A spin glass with unequal bonds on the three-leg ladder, repeating every 24 sites

The infinite three-leg ladder consists of the integer points (x, y) with y = 0, 2 (type A) or 1 (type B), with metric R² = x² + y². Spins σ = ±1 have H = −Σ J σσ′, with bonds on the pairs at R² = 1. The couplings have period (8,0). A cell's sites are a (0,0), b (1,0), c (2,0), d (3,0), e (4,0), f (5,0), g (6,0), h (7,0), i (0,1), j (1,1), k (2,1), l (3,1), m (4,1), n (5,1), o (6,1), p (7,1), q (0,2), r (1,2), s (2,2), t (3,2), u (4,2), v (5,2), w (6,2), x (7,2). Two letters name a bond, which may cross into the next cell. Unless listed, J = 1.

Sample 1: J = −1 on ab, cd, no, nv, ow, px, qr, st, uv; J = −2 on ah, bc, bj, ck, go, ij, jr, vw; J = 2 on hp, ip, jk, qx, tu; J = −3 on ai, ef, em, mu; J = 3 on de, dl, gh.
Sample 2: J = −1 on bj, dl, ip, jk, jr, mu, wx; J = −2 on ks, no, rs; J = 2 on ck, em, fg, gh, ij, kl, st, tu; J = −3 on cd, ow; J = 3 on de, qr.
Sample 3: J = −1 on ai, em, go, nv, px, qr; J = −2 on fn; J = 2 on ab, de, jk, mu, qx, vw; J = −3 on bc, ij, mn; J = 3 on cd, iq, op, rs.
Sample 4: J = −1 on ah; J = −2 on iq, op, qr; J = 2 on bj, dl, px; J = −3 on ij; J = 3 on ai, em, fn, gh, go, jr, kl, mn, qx, tu, wx.

Bound each sample's ground-state energy per cell, E₀, over all configurations of the infinite lattice.

Per cell, E = −S + 2W, where S is the sum of the strengths |J|, and W is that sum over the broken (positive) terms. A loop with a negative product of J is frustrated: it must break a bond. If such loops are weighted so that those through each term add to at most its strength, their total weight is at most W. Those tried here repeat no letter, and loops must close in the infinite lattice.

Sample 1 has S = 67. Its shortest candidates have 4 terms (bckj, deml, ghpo, ijrq, ipxq, jksr, klts, lmut, mnvu), and the best weights give W ≥ 7. Breaking bc, iq, ks, lm, mn, op in every cell would pay for these, but gives efnvum no break. Allowing up to 6 terms (22 candidates) gives 8.
The certificate puts weight 2 on bckj; 1 on deml, ghpo, ijrq, klts, mnvu, ghpxwo. So E₀ ≥ −67 + 2·8 = −51.
Setting σ = −1 only on a, d, e, j, k, l, o, q, t, u, w, x breaks bc, iq, ks, lm, nv, op, ow, so W = 8 and E₀ = −51. The shortest loops proved 88% of W. A ground state can break terms with spare strength only at zero density, and here these are ab, ah, ai, cd, de, dl, ef, em, fg, fn, gh, ij, ip, jr, mu, no, qx, rs, tu, vw.

Sample 2 has S = 59. Its shortest candidates have 4 terms (abji, ahpi, deml, fgon, ijrq, ipxq, klts, lmut, mnvu), and the best weights give W ≥ 6. Breaking ai, dl, fn, iq, lt, mn in every cell would pay for these, but gives cdemlk no break. Allowing up to 6, 8, 10, 12 terms (22, 51, 108, 236 candidates) gives 6, 13/2, 13/2, 7.
The certificate puts weight 1 on abji, deml, ijrq, klts; 1/2 on fgon, mnvu, fghpon, cdemutsk, efghponm, cdefgowvutsk. So E₀ ≥ −59 + 2·7 = −45.
Setting σ = −1 only on a, b, c, g, h, k, l, o, p, q, r, x breaks ai, fg, iq, lm, lt, mu, so W = 7 and E₀ = −45. The shortest loops proved 86% of W. Strength is spare on ah, bc, cd, ck, de, gh, ip, jk, kl, no, nv, ow, px, qr, qx, rs, tu, vw, wx.

Sample 3 has S = 61. Its shortest candidates have 4 terms (ahpi, bckj, deml, efnm, ghpo, ipxq, nowv, opxw), and the best weights give W ≥ 5. Breaking bj, em, gh, ip, ow in every cell would pay for these, but gives abckji no break. Allowing up to 6 terms (20 candidates) gives 6.
The certificate puts weight 1 on efnm, ghpo, ipxq, nowv, abckji, bcdlkj. So E₀ ≥ −61 + 2·6 = −49.
Setting σ = −1 only on a, b, i, n, o, p, q, and reversing all spins with each step of (8,0), breaks ai, bj, em, hp, ip, ow, so W = 6 and E₀ = −49. The shortest loops proved 83% of W. Strength is spare on ab, ah, bc, cd, de, fg, fn, ij, iq, jr, ks, lm, lt, mn, mu, op, qr, qx, rs, st, tu, uv, vw, wx.

Sample 4 has S = 70. Its shortest candidates have 4 terms (abji, ahpi, ghpo, ijrq, ipxq, opxw), and the best weights give W ≥ 5. Breaking ab, hp, iq, ow in every cell would pay for these, but gives nopxwv no break. Allowing up to 6 terms (10 candidates) gives 6.
The certificate puts weight 2 on ijrq; 1 on abji, ahpi, opxw, nopxwv. So E₀ ≥ −70 + 2·6 = −58.
Setting σ = +1 only on a, i, p breaks ab, hp, px, qr, so W = 6 and E₀ = −58. The shortest loops proved 83% of W.

All this took 3 s.